The best shape of cluster for the Hubbard model on the face-centred cubic lattice at n = 6/5

Spin-½ electrons move on an infinite three-dimensional lattice. The bond vectors, in the lattice basis, are (1,0,0), (0,1,0), (0,0,1), (1,0,−1), (1,−1,0), (0,1,−1). Each site has twelve bonds.

  H = −Σ_bonds t T_ij + Σ_sites U d_i,

with T_ij = Σ_σ (c†_iσ c_jσ + h.c.), n_i = n_i↑ + n_i↓ and d_i = n_i↑ n_i↓. Here t = 1 and U = 4. There are n = 6/5 electrons per site, and e is the ground-state energy per site.

Which of these clusters of seven sites gives the highest lower bound on e? Sites are named by position, so 100 is the site at (1,0,0).
  (a) 021 022 030 102 110 111 211
  (b) 001 002 010 021 102 110 111
  (c) 011 012 020 030 101 102 120
  (d) 001 002 010 021 101 111 120
  (e) 020 021 022 101 111 112 120
  (f) 011 012 101 102 111 120 211
  (g) 011 012 020 021 101 110 111
  (h) 000 001 002 010 011 100 101
  (i) 001 002 010 011 100 101 110

Bounds are rounded outwards (lower ones down, upper ones up), and a tiny safety margin can shift even round values. Gaps come from the printed numbers.

Averaging a ground state over the lattice's symmetries keeps its energy and gives equivalent terms equal means. So if a cluster operator h has the same total coefficient, for each type of term, as one cell of H − μ Σ n_i, then e − 1.2μ = ⟨h⟩, which is at least the lowest level λ of h over all sectors of particle number and Sᶻ. Each bound has its own best μ, and a cluster's means refer to a mixture of the lowest states of h with the right density. A cell has six bonds, so with the sites numbered as listed, equal weights are:
cluster | bonds | shape | weight of a bond | of a site
(a) | 12 13 16 46 56 67 | tree | 1 | 1/7
(b) | 12 13 25 36 47 57 67 | 6-ring, one dangling site | 6/7 | 1/7
(c) | 12 13 15 26 34 37 47 56 | triangle, 4-ring | 3/4 | 1/7
(d) | 12 13 15 25 46 47 56 67 | two triangles, one dangling site | 3/4 | 1/7
(e) | 12 17 23 25 27 36 45 56 57 | two triangles, 4-ring, one dangling site | 2/3 | 1/7
(f) | 12 13 15 24 25 34 35 45 56 57 | four triangles, two dangling sites | 3/5 | 1/7
(g) | 12 13 14 15 16 17 24 27 34 36 47 56 57 67 | ten triangles | 3/7 | 1/7
(h) | 12 14 16 23 24 25 26 27 35 37 45 46 57 67 | ten triangles | 3/7 | 1/7
(i) | 12 13 14 15 16 24 26 34 35 37 46 47 56 57 67 | eleven triangles | 2/5 | 1/7

Upper bounds come from trial states. Uncorrelated sites, filled at random so as to minimize just the on-site terms, have energy 0.8. A Hartree–Fock state with no appreciable local spins and about equal densities on all sites gives e ≤ −0.9145. Separate rods holding 13/24 of the bonds, in matrix-product states of bond dimension 50, give e ≤ −0.4159. A gap is the distance from a lower bound to −0.9145, relative to the energy 0.8 + 0.9145 = 1.7145 gained over the uncorrelated sites.

Each bound is at its best μ. N lists the particle numbers in one optimal mixture, with uncertified probabilities.
cluster | equal weights | optimized weights | gap | N | seconds
(a) | −5.2837 | −4.5125 | 210% | 3 (0.04), 7 (0.14), 8 (0.07), 9 (0.74), others (0.01) | 2
(b) | −5.7110 | −5.3475 | 259% | 8 (0.60), 9 (0.40) | 0.9
(c) | −4.7713 | −3.6619 | 160% | 7 (0.01), 8 (0.58), 9 (0.41) | 3
(d) | −4.5516 | −3.6221 | 158% | 8 (0.60), 9 (0.40) | 2
(e) | −4.1853 | −3.3184 | 140% | 8 (0.60), 9 (0.40) | 3
(f) | −3.4789 | −2.8791 | 115% | 6 (0.146), 7 (0.028), 8 (0.107), 9 (0.718), others (0.001) | 1
(g) | −2.5813 | −2.0811 | 68% | 7 (0.025), 8 (0.549), 9 (0.426) | 2
(h) | −2.6261 | −2.0705 | 67% | 8 (0.60), 9 (0.40) | 1
(i) | −2.7197 | −2.1592 | 73% | 8 (0.60), 9 (0.40) | 1

Cluster (h) is best after optimization, while with equal weights (g) is best. More bonds do not settle it: (i) has 15, against 14 in (h). Reweighting helps (c) most, by 1.1094.

The weights of (b), at μ = 5.6, round to
  h = −0.9(T_12 + T_13)/2 − 0.95(T_25 + T_36)/2 − 1.03 T_47 − 3.12(T_57 + T_67)/2 + 0.32 d_1 + 0.6(d_2 + d_3)/2 + 0.22 d_4 + 0.93(d_5 + d_6)/2 + 1.93 d_7 − 0.5 n_1 − 1.22(n_2 + n_3)/2 + 0.03 n_4 − 1.56(n_5 + n_6)/2 − 2.35 n_7.
With 0, 1, 2, … electrons the lowest levels are about 0.00, −4.10, −7.51, −8.72, −9.85, −10.93, −11.93, −12.041, −12.069, −12.069, −11.99, −11.62, −11.18, −9.37, −7.20. The proved minimum gives e ≥ −12.0691 + 5.6 × 1.2 = −5.3491. A separate certificate, not shown, has less rounded coefficients, and its own minimum over all particle numbers gives −5.3475.

The weights of (g), at μ = 5.77, round to
  h = −0.98(T_12 + T_15)/2 − 0.06 T_13 − 1.04(T_14 + T_16)/2 − 1.02 T_17 − 0.89(T_24 + T_56)/2 − 0.96(T_27 + T_57)/2 − 0.08(T_34 + T_36)/2 − 0.97(T_47 + T_67)/2 + 1.32 d_1 + 0.7(d_2 + d_5)/2 − 0.04 d_3 + 0.92(d_4 + d_6)/2 + 1.1 d_7 − 1.69 n_1 − 1.2(n_2 + n_5)/2 + 0.01 n_3 − 1.39(n_4 + n_6)/2 − 1.5 n_7.
The levels are about 0.00, −3.45, −6.61, −7.68, −8.65, −8.84, −8.95, −9.003, −9.006, −9.007, −8.985, −8.78, −8.58, −8.18, −7.54. The proved minimum gives e ≥ −9.0066 + 5.77 × 1.2 = −2.0826. A separate certificate with less rounded coefficients gives −2.0811.

For (h), at μ = 5.83, h is the sum over rows of the coefficient times the average of the operators.
operators | equal share | mean at equal shares (uncertified) | optimized coefficient, rounded
T_ij, total −6:
  T_12, T_23 | 1/7 | 0.97 | −1.06
  T_14, T_16, T_35, T_37 | 2/7 | 0.56 | −1.69
  T_24, T_25, T_26, T_27 | 2/7 | 0.29 | −2.27
  T_45, T_67 | 1/7 | 1.39 | −0.08
  T_46, T_57 | 1/7 | 0.46 | −0.9
d_i, total 4:
  d_1, d_3 | 2/7 | 0.33 | 0.32
  d_2 | 1/7 | 0.19 | 2.53
  d_4, d_5, d_6, d_7 | 4/7 | 0.33 | 1.15
n_i, total −5.83:
  n_1, n_3 | 2/7 | 1.24 | −0.96
  n_2 | 1/7 | 1.00 | −2.6
  n_4, n_5, n_6, n_7 | 4/7 | 1.23 | −2.27
The levels are about 0.00, −3.50, −6.19, −7.54, −8.86, −8.95, −9.01, −9.045, −9.069, −9.066, −8.98, −8.87, −8.71, −8.50, −7.66. The proved minimum gives e ≥ −9.0695 + 5.83 × 1.2 = −2.0735. A separate certificate with less rounded coefficients gives −2.0705. Equal weights let ⟨T_45⟩ exceed ⟨T_24⟩ by 1.10, and the optimum brings both to about 0.52.

The gap 1.1560 of (h) splits among the terms of H by the difference of their uncertified means:
term | coefficient per site | mean in the bound | in the best trial state | part of the gap
T_ij | −6 | 0.5217 | 0.3924 | 0.776
d_i | 4 | 0.2650 | 0.3600 | 0.380

Two shapes can share H, each adding its own λ. Pairing (h) with (a), (b), (c), (d), (e), (f), (g) or (i) gains nothing at this precision.

Result: −2.0705 ≤ e ≤ −0.9145, a gap of 67%. The lower bound comes from the separate certificate for cluster (h).

With U set to zero, the optimized bounds become (a) −5.8788, (b) −6.7336, (c) −4.8001, (d) −4.8001, (e) −4.5995, (f) −4.1800, (g) −3.2001, (h) −3.2001 and (i) −3.2001, so now (g), (h) and (i) tie for best.